Sobolev's inequality for an ellipsoidal well

A particle in three dimensions has H = −∇² − λv (ħ²/2m = 1), with v = 1/(s² + 1)² and s² = 2x² + xy + 2y² + 2yz + 9z². Enclose the coupling λ* above which it binds.

Bounds are rounded outwards (lower ones down, upper ones up). Their gap and ratio come from the rounded numbers as printed.

Sobolev's inequality ∫|∇ψ|² ≥ 3(π/2)^(4/3)‖ψ‖₆² and Hölder's exclude binding while λ(∫v^(3/2))^(2/3) ≤ 3(π/2)^(4/3). The form s² has the matrix [[2, 1/2, 0], [1/2, 2, 1], [0, 1, 9]], with determinant 127/4 and trace 13. As ∫s²v^(3/2) ds = π/16, ∫v^(3/2) = 4π·(π/16)/√(127/4) = √127·π²/254, and λ* ≥ 3(127/4)^(1/3) > 9.49.

For a trial function f(s), cut off far out, |∇s|² averages to a third of the trace. Here f = 1/√(s² + 1) has ∫s²f′² ds = 3π/16 and ∫s²vf² ds = π/16, so λ* ≤ (13/3)·(3π/16)/(π/16) = 13.

So 9.49 ≤ λ* ≤ 13.00, a gap of 27% of the upper bound. The bounds' ratio is 1.37, of which a factor 1.37 is the arithmetic over the geometric mean of the matrix's eigenvalues.